Handy–Bessis bounds for the well 0.1 exp(3x) − 20 exp(x) − 5 exp(−x) + 0.5 exp(−2x)

A particle on the whole line has H = ½p² + V, with V = 0.1 exp(3x) − 20 exp(x) − 5 exp(−x) + 0.5 exp(−2x) and ħ = m = 1. Bound the lowest level, E₀.

Bounds, including derived ones, are rounded outwards (lower ones down, upper ones up). Widths and widening factors come from the printed numbers.

In z = eˣ the potential is 0.1z³ − 20z − 5z⁻¹ + 0.5z⁻², and a prime is d/dx = z d/dz. The lowest state has no node, so μₜ = ∫zᵗψ dx are the moments of a positive measure. For a test function h, (H − E)h = R with
  R = −0.5h″ + (0.1z³ − 20z − 5z⁻¹ + 0.5z⁻² − E)h.
At E = E₀, ∫Rψ dx = 0. Taking h = zᵗ for any integer t gives
  0.1μₜ₊₃ − 20μₜ₊₁ − [0.5t² + E]μₜ − 5μₜ₋₁ + 0.5μₜ₋₂ = 0
With μ₀ = 1, in terms of E, μ₁, μ₋₁, μ₂ and μ₋₂,
  μ₃ = 10E + 200μ₁ + 50μ₋₁ − 5μ₋₂
  μ₋₃ = 40 + μ₋₁ + 2Eμ₋₁ − 0.2μ₂ + 10μ₋₂
  μ₄ = 50 + 5μ₁ + 10Eμ₁ − 5μ₋₁ + 200μ₂
  μ₋₄ = 400 − 0.2μ₁ + 50μ₋₁ + 20Eμ₋₁ − 2μ₂ + 104μ₋₂ + 2Eμ₋₂

Their Hankel matrix must be positive, also when weighted by z. Where that fails, some h has R > 0, which the integral above forbids at E₀. At E = −106,
  h = 0.01z² − 0.34z + 4 − 18.5z⁻¹ + 30z⁻² + z⁻³
  h″ = 0.04z² − 0.34z − 18.5z⁻¹ + 120z⁻² + 9z⁻³
  R = 0.001z⁵ − 0.034z⁴ + 0.2z³ + 5.99z² − 112.92z + 795.805 − 2571.92z⁻¹ + 3194.5z⁻² − 57.75z⁻³ + 10z⁻⁴ + 0.5z⁻⁵
R is positive for z > 0, with minimum 0.012 at z ≈ 8.27. As h > 0 too, the local energy E + R/h exceeds E, and E₀ > −106 (Barta).
At E = −104,
  h = 0.006z³ − 0.21z² + 2.7z − 15.693 + 43.8z⁻¹ − 60z⁻² + 50z⁻³ + z⁻⁴
  h″ = 0.054z³ − 0.84z² + 2.7z + 43.8z⁻¹ − 240z⁻² + 450z⁻³ + 16z⁻⁴
  R = 0.0006z⁶ − 0.021z⁵ + 0.15z⁴ + 3.2277z³ − 71.07z² + 588.363z − 2516.677 + 5813.215z⁻¹ − 7346.8465z⁻² + 5276.9z⁻³ − 184z⁻⁴ + 20z⁻⁵ + 0.5z⁻⁶
R is positive for z > 0, with minimum 0.0027 at z ≈ 7.87. Also h > 0, so E₀ > −104.
At E = −90,
  h = 0.0002z³ − 0.012z² + 0.274z − 2.971 + 15.9z⁻¹ − 40.7z⁻² + 40z⁻³ + z⁻⁴
  h″ = 0.0018z³ − 0.048z² + 0.274z + 15.9z⁻¹ − 162.8z⁻² + 360z⁻³ + 16z⁻⁴
  R = 0.00002z⁶ − 0.0012z⁵ + 0.0234z⁴ − 0.04z³ − 4.947z² + 79.9331z − 582.766 + 2252.142z⁻¹ − 4462.5855z⁻² + 3611.45z⁻³ − 138.35z⁻⁴ + 15z⁻⁵ + 0.5z⁻⁶
R is positive for z > 0, with minimum 0.0030 at z ≈ 5.31. Here h changes sign at z ≈ 4.74 and 12.0. Kept only where h < 0, so that hR < 0, the test function is a trial state of energy below E, so E₀ < −90.
The table has the best bounds found as more moments are used, each with an exactly checked h. Diagonalization guides the search for E. The interval's width is relative to the first excitation energy, E₁ − E₀ ≈ 16.3.

moments | matrix size | E₀ | width | seconds
z⁻³ to z³ | 4 | ≥ −109.6 | — | 0.02
z⁻⁴ to z⁴ | 5 | ≥ −109.3 | — | 0.02
z⁻⁵ to z⁵ | 6 | ≥ −104.5 | — | 0.03
z⁻⁶ to z⁶ | 7 | [−103.2, −92.4] | 0.66 | 0.05
z⁻⁷ to z⁷ | 8 | [−102.6, −98.7] | 0.24 | 0.05
z⁻⁸ to z⁸ | 9 | [−101.3, −98.7] | 0.16 | 0.07
z⁻¹⁰ to z¹⁰ | 11 | [−100.91, −100.46] | 0.028 | 0.1
z⁻¹² to z¹² | 13 | [−100.79, −100.646] | 0.0088 | 0.1
z⁻¹⁴ to z¹⁴ | 15 | [−100.702, −100.655] | 0.0029 | 0.2
z⁻¹⁶ to z¹⁶ | 17 | [−100.690, −100.678] | 7.4×10⁻⁴ | 0.3

With moments from z⁻¹⁰ to z¹⁰: leaving out the matrix weighted by z widens the interval to [−101.15, −100.41], by a factor of 1.6.

E₀ is concave in the coefficient of z⁻¹ in V, with slope ⟨z⁻¹⟩. The same method gives E₀ ≥ −100.955 at −7 and E₀ ≥ −100.425 at −3. The chords to E₀ ≤ −100.678 at −5 put ⟨z⁻¹⟩ in [0.126, 0.139], and diagonalization gives 0.132.

Let E* be the lowest level for V = 0.1 exp(3x) − 20 exp(x) − 2.5 exp(−x) + 0.5 exp(−2x). With test functions h,
  R = −0.5h″ + (0.1z³ − 20z − 2.5z⁻¹ + 0.5z⁻² − E)h
  0.1μₜ₊₃ − 20μₜ₊₁ − [0.5t² + E]μₜ − 2.5μₜ₋₁ + 0.5μₜ₋₂ = 0
  μ₃ = 10E + 200μ₁ + 25μ₋₁ − 5μ₋₂
  μ₋₃ = 40 + μ₋₁ + 2Eμ₋₁ − 0.2μ₂ + 5μ₋₂
  μ₄ = 25 + 5μ₁ + 10Eμ₁ − 5μ₋₁ + 200μ₂
At E = −106,
  h = 0.01z² − 0.34z + 4 − 18.5z⁻¹ + 30z⁻² + z⁻³
  h″ = 0.04z² − 0.34z − 18.5z⁻¹ + 120z⁻² + 9z⁻³
  R = 0.001z⁵ − 0.034z⁴ + 0.2z³ + 5.99z² − 112.895z + 794.955 − 2561.92z⁻¹ + 3148.25z⁻² + 17.25z⁻³ + 12.5z⁻⁴ + 0.5z⁻⁵
R is positive for z > 0, with minimum 0.035 at z ≈ 8.29. Also h > 0, so E* > −106.
At E = −90,
  h = 0.0002z³ − 0.012z² + 0.274z − 2.9713 + 15.9z⁻¹ − 40.7z⁻² + 40z⁻³ + z⁻⁴
  h″ = 0.0018z³ − 0.048z² + 0.274z + 15.9z⁻¹ − 162.8z⁻² + 360z⁻³ + 16z⁻⁴
  R = 0.00002z⁶ − 0.0012z⁵ + 0.0234z⁴ − 0.04003z³ − 4.9465z² + 79.9091z − 582.108 + 2244.71525z⁻¹ − 4422.83565z⁻² + 3509.7z⁻³ − 38.35z⁻⁴ + 17.5z⁻⁵ + 0.5z⁻⁶
R is positive for z > 0, with minimum 0.0011 at z ≈ 5.31. Here h changes sign at z ≈ 4.70 and 12.0, so E* < −90.
Moments from z⁻¹⁶ to z¹⁶ put E* in [−100.3588, −100.349], and E* − E₀ in [0.3192, 0.3410].